Free energy of the spin-½ Heisenberg antiferromagnet on the PtS net with two types of bond at T = 4

The infinite PtS net has sites A, B, C and D in each cell (x,y,z). With a bare letter meaning cell 0, the bonds of type 1 are the translates of A–B, A–B(−1,0,0), B–C and B–C(0,−1,0); those of type 2 are the translates of A–D(0,0,−1), A–D(−1,0,−1), C–D and C–D(0,1,0). Each site has Pauli matrices σ = (X, Y, Z), and H is the sum of σᵢ·σⱼ over bonds of type 1 and (1/2) σᵢ·σⱼ over bonds of type 2. Bound f = −T ln tr e^(−H/T) per site.

Bounds are rounded outwards (lower ones down, upper ones up). Gaps and their scale Δ come from the printed numbers, and Δ is rounded up.

Cover the lattice with copies of a tile of N sites. The product of their Gibbs states gives Nf ≤ −T ln tr e^(−H_tile/T) + ⟨cut bonds⟩ (Gibbs–Bogoliubov). For a lower bound, put bonds related by H's symmetries in one class, and divide each coupling in the tile by the share of its class that the tiles keep. H is then the mean of that tiling's symmetric images, and as f is concave in H, Nf is at least the scaled tile's free energy.

The tile 1 = A, 2 = B, 3 = C, 4 = D has these levels.
total spin 0: (−5 − 2√7)/2, (−5 + 2√7)/2
total spin 1: the characteristic polynomial has the factor 8E³ + 20E² − 42E − 17, and the levels are −3.749, −0.354, 1.603
total spin 2: 5/2
With them unrounded, the trace is e^(1.2864) + 3e^(0.93729) + 3e^(0.0884) + e^(−0.0364) + 3e^(−0.4007) + 5e^(−5/8) ≈ 20.206, and the cut bonds average zero, so f ≤ −3.0059. Scaling 1–2, 2–3 by 2 and 3–4 by 4 makes the trace e^(3.23205) + 3e^(1.91421) + 3e^(1/2) + e^(−0.232) + 3e^(−0.914) + 5e^(−3/2) ≈ 53.734, so f ≥ −3.9841.

These are the bounds from the tiles found to keep the most squared coupling, with times that leave out that search.
N | bonds kept | f ≥ | f ≤ | time
4 | 3 of 8 | −3.9841 | −3.0059 | 0.02 s
8 | 9 of 16 | −3.6210 | −3.0787 | 0.03 s
12 | 14 of 24 | −3.5727 | −3.0936 | 2 s

Now order the sites by z, then y, then x, then letter. Give each a shield, a few earlier sites, and let h be its bonds to earlier sites. By strong subadditivity, f is at least the mean over sites of ⟨h⟩ − T[S(site and shield) − S(shield)]. Each term alone is at least −T ln λmax(R), where R is e^(−h/T) traced over the site.
A has the earlier neighbours B(−1,0,0), D(0,0,−1), D(−1,0,−1), and R has eigenvalues 2.076 (×2), 2.227 (×2), 2.520 (×4). Its shield then grows by C(0,−1,0), D(1,0,−1), C(1,−1,0).
B has the earlier neighbours A, C(0,−1,0), and R has eigenvalues 2.000, 2.621 (×3). Its shield then grows by D(1,0,−1), D(0,0,−1), C(1,−1,0), D(0,1,−1).
C has the earlier neighbour B, and R = 2.227. Its shield then grows by C(0,−1,0), D(0,1,−1), D(1,1,−1), D(−1,1,−1), C(−1,0,0).
D has the earlier neighbours C, C(0,−1,0), and R has eigenvalues 2.000, 2.138 (×3). Its shield then grows by D(−1,0,0), C(1,−1,0), D(−2,0,0), D(0,−1,0).
So −ln(2.520 × 2.621 × 2.227 × 2.138) gives f ≥ −3.45. The Markov entropy decomposition instead minimizes that mean over density matrices that agree wherever their images under H's symmetries overlap, with shields grown to k sites. Its gap to the best tiling's f ≤ −3.0936 is given relative to Δ = 0.522, the most that the best lower bound lets f lie below −T ln 2.
k | unknown averages | f ≥ | gap/Δ | time
1 | 11 | −3.4290 | 64% | 0.2 s
2 | 11 | −3.4002 | 59% | 0.2 s
3 | 28 | −3.3713 | 53% | 0.3 s
4 | 98 | −3.3033 | 40% | 0.7 s
5 | 336 | −3.2959 | 39% | 2 s
6 | 1367 | −3.2941 | 38% | 18 s

These are some uncertified averages in the density matrices that attain those bounds.
average | k = 1 | k = 2 | k = 6
⟨XX⟩ on A, B | −0.331 | −0.323 | −0.286
⟨XX⟩ on A, D(0,0,−1) | −0.226 | −0.203 | −0.141
⟨ZZ⟩ on B(−1,0,0), D(0,0,−1) | 0.309 | 0.298 | 0.038
⟨ZZ⟩ on B(−1,0,0), D(−1,0,−1) | 0.309 | 0.298 | 0.059
⟨ZZ⟩ on D(0,0,−1), D(−1,0,−1) | 0.333 | 0.333 | 0.020
⟨ZZ⟩ on A, C(0,−1,0) | 0.333 | 0.333 | 0.064
⟨ZZ⟩ on C, C(0,−1,0) | 0.333 | 0.100 | 0.078

With translations as the only lattice symmetry, k = 4 gives −3.3074. For comparison, the high-temperature series −T ln 2 − (15/8)T⁻¹ − (9/8)T⁻² + (161/64)T⁻³ is no bound. It is set beside the bounds on f here.
T | k = 4 ≥ | tiles ≤ | series
16 | −11.213 | −11.167 | −11.211
8 | −5.797 | −5.702 | −5.792
4 | −3.304 | −3.093 | −3.272
2 | −2.454 | −1.990 | −2.291
1 | −2.395 | −1.634 | −1.178